Two electrons and a fixed charge of −1 in a cavity of radius 40: a lower bound from the local energy, built term by term

Electrons 1 and 2 move around a fixed centre of charge −1. Their distances from it are a and b, and from each other u, and ∇ acts on the coordinates of both. A hard wall confines them to a ≤ 40 and b ≤ 40. E is the ground-state energy. In atomic units
  H = −∇²/2 + V, with V = 1/a + 1/b + 1/u.
A large variational calculation gives E ≈ 0.1070833 (computed). The task is to prove a lower bound without a basis set.

The configurations are |a − b| ≤ u ≤ a + b, with a ≤ 40 and b ≤ 40. The cosines of the triangle's angles at 1, 2 and the centre are c₁ = (a² + u² − b²)/(2au), c₂ = (b² + u² − a²)/(2bu) and c = (a² + b² − u²)/(2ab). The lowest state is unique and has no nodes, so it is a function of a, b and u that is symmetric in a and b. With Δ = ∇²,
  |∇a|² = 1, |∇b|² = 1, |∇u|² = 2, ∇a·∇b = 0, ∇a·∇u = c₁, ∇b·∇u = c₂, Δa = 2/a, Δb = 2/b, Δu = 4/u.

The local energy of φ = exp(−S) is
  W = Hφ/φ = V + ΔS/2 − |∇S|²/2.
For any state ψ of this form, integration by parts gives ⟨ψ|H − W|ψ⟩ = ∫|∇ψ − ψ∇φ/φ|²/2 ≥ 0, so E ≥ inf W (Barta's inequality). Here S must be finite inside the region. It may have cusps, but no kink across a surface, which would add a delta function to W. W is concave in the coefficients of S, so optimizing them is a convex problem with one constraint for each configuration, and only a few constraints are active. Adding a multiple of f to S changes W at the rate Δf/2 − ∇S·∇f. It can raise the best bound by at most its coefficient times the sum of these rates, weighted by the active constraints' Lagrange multipliers. Limits are for ε → 0⁺. Where W diverges, the constraint is that its leading coefficient is not negative, and the rates are those of that coefficient. The rates use the printed coefficients. Multipliers and optimized values are only computed. The multipliers add up to 1, apart from those where W diverges, and negligible ones are left out. “Proved” means that W ≥ the bound, with its denominators cleared, was verified rigorously for all configurations by Bernstein subdivision. Proved bounds are rounded down, and the gaps and their percentages come from the bounds and E as printed.

Start with S = α(a + b) + βu + γ(ln(1600 − a²) + ln(1600 − b²)), for which
  W = (α + 1)/a + (α + 1)/b + (2β + 1)/u − β² − 3γ/(1600 − a²) − 2γa²/(1600 − a²)² − 3γ/(1600 − b²) − 2γb²/(1600 − b²)² − (α − 2γa/(1600 − a²))²/2 − (α − 2γb/(1600 − b²))²/2 − βc₁(α − 2γa/(1600 − a²)) − βc₂(α − 2γb/(1600 − b²)).
With γ = −1, β = −0.08 and α = 0.008, E ≥ 0.0965 is proved, which leaves a gap of 0.011 to the computed E.
At the optimum, the active constraints are:
  (1) a = 31, b = 31, u = 57 (134° apart as seen from the centre): multiplier 1
  (2) a = 40 − ε, b = 40 − ε, u = ε (electrons 1 and 2 together, both at the wall): ε²W → −γ² − γ, multiplier 0.013
Constraint (1) lies on a = b, where
  W = −β²(4b² − u²)/(4b²) + 2(α + 1)/b + (2β + 1)/u − 6γ/(1600 − b²) − 4γb²/(1600 − b²)² − (α + 0.5βu/b − 2γb/(1600 − b²))².

Each new term comes from a scan of simple ones, with constants sized from the variational wave function. Every candidate in turn is added, with all the coefficients roughly optimized, and one is picked by how much of the gap it closes, with a penalty for a long Δf. The other candidates shown are sampled afterwards, favouring those that gain, but leaving out any that beat it or nearly tie. Pairs of the candidates shown are tried too, though some may be skipped. A pair is kept only if it looks clearly better than those tried that include the term picked and have no tiny coefficient. The search also tries dropping a term that it added earlier, or changing any constant in it. These tries are reported only when they are adopted.

Round 1. About 110 candidates are tried for a term δf, including these:
  f = au/(a + b + u) + bu/(a + b + u), Δf = 2(2a³b − a³u + 4a²b² − a²bu + a²u² + 2ab³ − ab²u + au³ − b³u + b²u² + bu³)/(abu(a + b + u)²).
  f = ln(10 + a) + ln(10 + b), Δf = 2/(a(10 + a)) − 1/(10 + a)² + 2/(b(10 + b)) − 1/(10 + b)².
  f = au + bu, Δf = 4a/u + 2u/a + 4b/u + 2u/b + 2c₁ + 2c₂.
  f = a² + b², Δf = 12.
  f = ln(30 + a) + ln(30 + b), Δf = 2/(a(30 + a)) − 1/(30 + a)² + 2/(b(30 + b)) − 1/(30 + b)².
  f = ln(20000 + a² + b² + u²), Δf = 4(120000 + 5a² + 5b² + 2u²)/(20000 + a² + b² + u²)².
With all the coefficients optimized again:
  f | rates at (1), (2) | weighted sum | best δ | bound
  au/(a + b + u) + bu/(a + b + u) | 0.00019, 0 | 0.00019 | no gain (meaning under about 1% of what is left to gain)
  ln(10 + a) + ln(10 + b) | −0.00056, 0 | −0.00056 | −9.4 | 0.1021
  au + bu | 2.1, 0 | 2.1 | 0.0022 | 0.1003
  a² + b² | 2.1, 0 | 2.1 | 0.0047 | 0.1049
  ln(30 + a) + ln(30 + b) | −0.00024, 0 | −0.00024 | −29 | 0.1042
  ln(20000 + a² + b² + u²) | 0.00012, 0 | 0.00012 | 45 | 0.0996
Keep a² + b², so that S = α(a + b) + βu + γ(ln(1600 − a²) + ln(1600 − b²)) + δ(a² + b²).
With δ = 0.0047, γ = −0.98, β = −0.046 and α = −0.31, E ≥ 0.1048 is proved, which leaves a gap of 0.0023.
At the optimum, the active constraints are:
  (1) a = 32.7, b = 25.4, u = 58.1 (in line on opposite sides of the centre): multiplier 0.92
  (2) a = 37.8, b = 37.8, u = 40 (64° apart as seen from the centre): multiplier 0.07
  (3) a = 31, b = 31, u = 62 (in line on opposite sides of the centre): multiplier 0.01
Constraint (1) lies on a = b + ℓ, u = 2b + ℓ for some ℓ, where
  W = (α + 1)/b + 6δ − 3γ/(1600 − b²) − 2γb²/(1600 − b²)² + (2β + 1)/(2b + ℓ) − 3γ/((40 + b + ℓ)(40 − b − ℓ)) − 2γ(b + ℓ)²/((40 + b + ℓ)²(40 − b − ℓ)²) + (α + 1)/(b + ℓ) − (α + β + 2δ(b + ℓ) − 2γ(b + ℓ)/((40 + b + ℓ)(40 − b − ℓ)))²/2 − (α + β + 2δb − 2γb/(1600 − b²))²/2.

Round 2. About 100 candidates are tried for a term ηf, including these:
  f = au/(a + b + u) + bu/(a + b + u).
  f = u³, Δf = 24u.
  f = ln(2000 + a² + b² + u²), Δf = 4(12000 + 5a² + 5b² + 2u²)/(2000 + a² + b² + u²)².
  f = ln(20000 + a² + b² + u²).
  f = (b − u)/(10 + a) + (a − u)/(10 + b), Δf = 2/(b(10 + a)) − 4/(u(10 + a)) − 2(b − u)/(a(10 + a)²) + 2c₁/(10 + a)² + 2(b − u)/(10 + a)³ + 2/(a(10 + b)) − 4/(u(10 + b)) − 2(a − u)/(b(10 + b)²) + 2c₂/(10 + b)² + 2(a − u)/(10 + b)³.
With all the coefficients optimized again:
  f | rates at (1), (2), (3) | weighted sum | best η | bound
  au/(a + b + u) + bu/(a + b + u) | 0.0226, −0.263, −0.00629 | 0.0023 | 0.23 | 0.10522
  u³ | 630, −1500, 41 | 480 | 0.0000015 | 0.10521
  ln(2000 + a² + b² + u²) | 0.00077, −0.014, −0.00049 | −0.00028 | −0.77 | 0.10504
  ln(20000 + a² + b² + u²) | 0.00034, −0.0037, −0.000027 | 0.000054 | 8.5 | 0.10525
  (b − u)/(10 + a) + (a − u)/(10 + b) | 0.0016, −0.0031, 0.0018 | 0.0013 | 1.8 | 0.10634
Keep (b − u)/(10 + a) + (a − u)/(10 + b), so that S = α(a + b) + βu + γ(ln(1600 − a²) + ln(1600 − b²)) + δ(a² + b²) + η((b − u)/(10 + a) + (a − u)/(10 + b)).
With η = 1.8, δ = 0.0046, γ = −1, β = 0.006 and α = −0.347, E ≥ 0.10631 is proved, which leaves a gap of 0.00077.
At the optimum, the active constraints are:
  (1) a = 33.9, b = 22.6, u = 52.5 (136° apart as seen from the centre): multiplier 0.61
  (2) a = 32.9, b = 32.9, u = 58.5 (126° apart as seen from the centre): multiplier 0.39
  (3) a = 40 − ε, b = 40 − ε, u = ε (electrons 1 and 2 together, both at the wall): ε²W → −γ² − γ, multiplier 0.0081

Round 3. About 90 candidates are tried for a term ζf, including these:
  f = ln(100 + (a − b)²), Δf = 4(a − b)/(a(100 + (a − b)²)) − 4(a − b)/(b(100 + (a − b)²)) + 4/(100 + (a − b)²) − 8(a − b)²/(100 + (a − b)²)².
  f = u²/(200 + a + b)², Δf = 12/(200 + a + b)² − 4u²/(a(200 + a + b)³) − 4u²/(b(200 + a + b)³) − 8u(c₁ + c₂)/(200 + a + b)³ + 12u²/(200 + a + b)⁴.
  f = u³.
  f = u²/(300 + a + b + u), Δf = 12/(300 + a + b + u) − 2u²/(a(300 + a + b + u)²) − 2u²/(b(300 + a + b + u)²) − 4u(3 + c₁ + c₂)/(300 + a + b + u)² + 4u²(2 + c₁ + c₂)/(300 + a + b + u)³.
With all the coefficients optimized again:
  f | rates at (1), (2), (3) | weighted sum | best ζ | bound
  ln(100 + (a − b)²) | −0.024, 0.02, 0 | −0.0068 | −0.013 | 0.10638
  u²/(200 + a + b)² | 0.000072, −0.000080, 0 | 0.000013 | 27 | 0.10658
  u³ | 740, −430, 0 | 280 | 0.00000095 | 0.10652
  u²/(300 + a + b + u) | 0.014, −0.015, 0 | 0.0027 | 0.11 | 0.10654
Keep u²/(200 + a + b)², so that S = α(a + b) + βu + γ(ln(1600 − a²) + ln(1600 − b²)) + δ(a² + b²) + η((b − u)/(10 + a) + (a − u)/(10 + b)) + ζu²/(200 + a + b)².
With ζ = 27, η = 1.5, δ = 0.0047, γ = −0.998, β = −0.057 and α = −0.3281, E ≥ 0.10655 is proved, which leaves a gap of 0.00053.
At the optimum, the active constraints are:
  (1) a = 32.8, b = 22.4, u = 50.9 (134° apart as seen from the centre): multiplier 0.5396
  (2) a = 33.8, b = 33.8, u = 67.6 (in line on opposite sides of the centre): multiplier 0.26
  (3) a = 33, b = 33, u = 54 (110° apart as seen from the centre): multiplier 0.18
  (4) a = 24, b = 24, u = 41 (117° apart as seen from the centre): multiplier 0.02
  (5) a = 39.8, b = 39.8, u = 10 (14° apart as seen from the centre): multiplier 0.0004
Constraint (2) lies on a = b, u = 2b, where
  W = (4α + 2β + 5)/(2b) + 6δ + 4η/(10 + b)² − 2ηb/(10 + b)³ − 6γ/(1600 − b²) − 4γb²/(1600 − b²)² + 6ζ/(200 + 2b)² − 32ζb/(200 + 2b)³ + 24ζb²/(200 + 2b)⁴ − (α + β + 2δb − η/(10 + b) + ηb/(10 + b)² − 2γb/(1600 − b²) + 4ζb/(200 + 2b)² − 8ζb²/(200 + 2b)³)².

Round 4. About 70 candidates are tried for a term κf, including these:
  f = b²/(30 + a + u) + a²/(30 + b + u).
  f = (a − b)²/(20 + u), Δf = 4(a − b)/(a(20 + u)) − 4(a − b)/(b(20 + u)) + 4/(20 + u) − 4(a − b)²/(u(20 + u)²) + 4(a − b)(c₂ − c₁)/(20 + u)² + 4(a − b)²/(20 + u)³.
  f = ab/(20 + a + b)², Δf = 2a/(b(20 + a + b)²) + 2b/(a(20 + a + b)²) − 8a/(20 + a + b)³ − 8b/(20 + a + b)³ + 12ab/(20 + a + b)⁴.
  f = a⁴ + b⁴, Δf = 20a² + 20b².
With all the coefficients optimized again:
  f | rates at (1), (2), (3), (4), (5) | weighted sum | best κ | bound
  b²/(30 + a + u) + a²/(30 + b + u) | 0.021, −0.035, −0.030, 0.10, −7.0 | −0.0040 | −0.0029 | 0.10658
  (a − b)²/(20 + u) | −0.032, 0.023, 0.027, 0.033, 0.067 | −0.0057 | no gain
  ab/(20 + a + b)² | 0.00022, −0.00025, −0.00020, 0.00025, −0.0081 | 0.000019 | 0.98 | 0.10659
  a⁴ + b⁴ | 10000, −11000, −2500, 21000, −2500000 | 1500 | 0.00000013 | 0.10668
Keep a⁴ + b⁴, so that S = α(a + b) + βu + γ(ln(1600 − a²) + ln(1600 − b²)) + δ(a² + b²) + η((b − u)/(10 + a) + (a − u)/(10 + b)) + ζu²/(200 + a + b)² + κ(a⁴ + b⁴).
With κ = 0.00000013, ζ = 23, η = 1.5, δ = 0.004, γ = −0.995, β = −0.049 and α = −0.3019, E ≥ 0.10665 is proved, which leaves a gap of 0.00043.

So far, S = −0.3019(a + b) − 0.049u − 0.995(ln(1600 − a²) + ln(1600 − b²)) + 0.004(a² + b²) + 1.5((b − u)/(10 + a) + (a − u)/(10 + b)) + 23u²/(200 + a + b)² + 0.00000013(a⁴ + b⁴)
gives E ≥ 0.10665. The gap is 4.1% of the first one. Optimized, all the terms give 0.10668, and leaving out one that was added earlier would give:
  without a² + b²: 0.10548
  without (b − u)/(10 + a) + (a − u)/(10 + b): 0.1050
  without u²/(200 + a + b)²: 0.10646

The search went further. Those steps are left out, as each gained little or was not proved, but they did lead to a better bound. The best one proved is E ≥ 0.10668, which leaves a gap of 0.00040, and comes from
  S = −0.3028(a + b) − 0.0369u − 0.995(ln(1600 − a²) + ln(1600 − b²)) + 0.0039(a² + b²) + 1.87((b − u)/(10 + a) + (a − u)/(10 + b)) + 18u²/(200 + a + b)² + 0.00000015(a⁴ + b⁴) + 0.2((b − u)²/(10 + a)² + (a − u)²/(10 + b)²).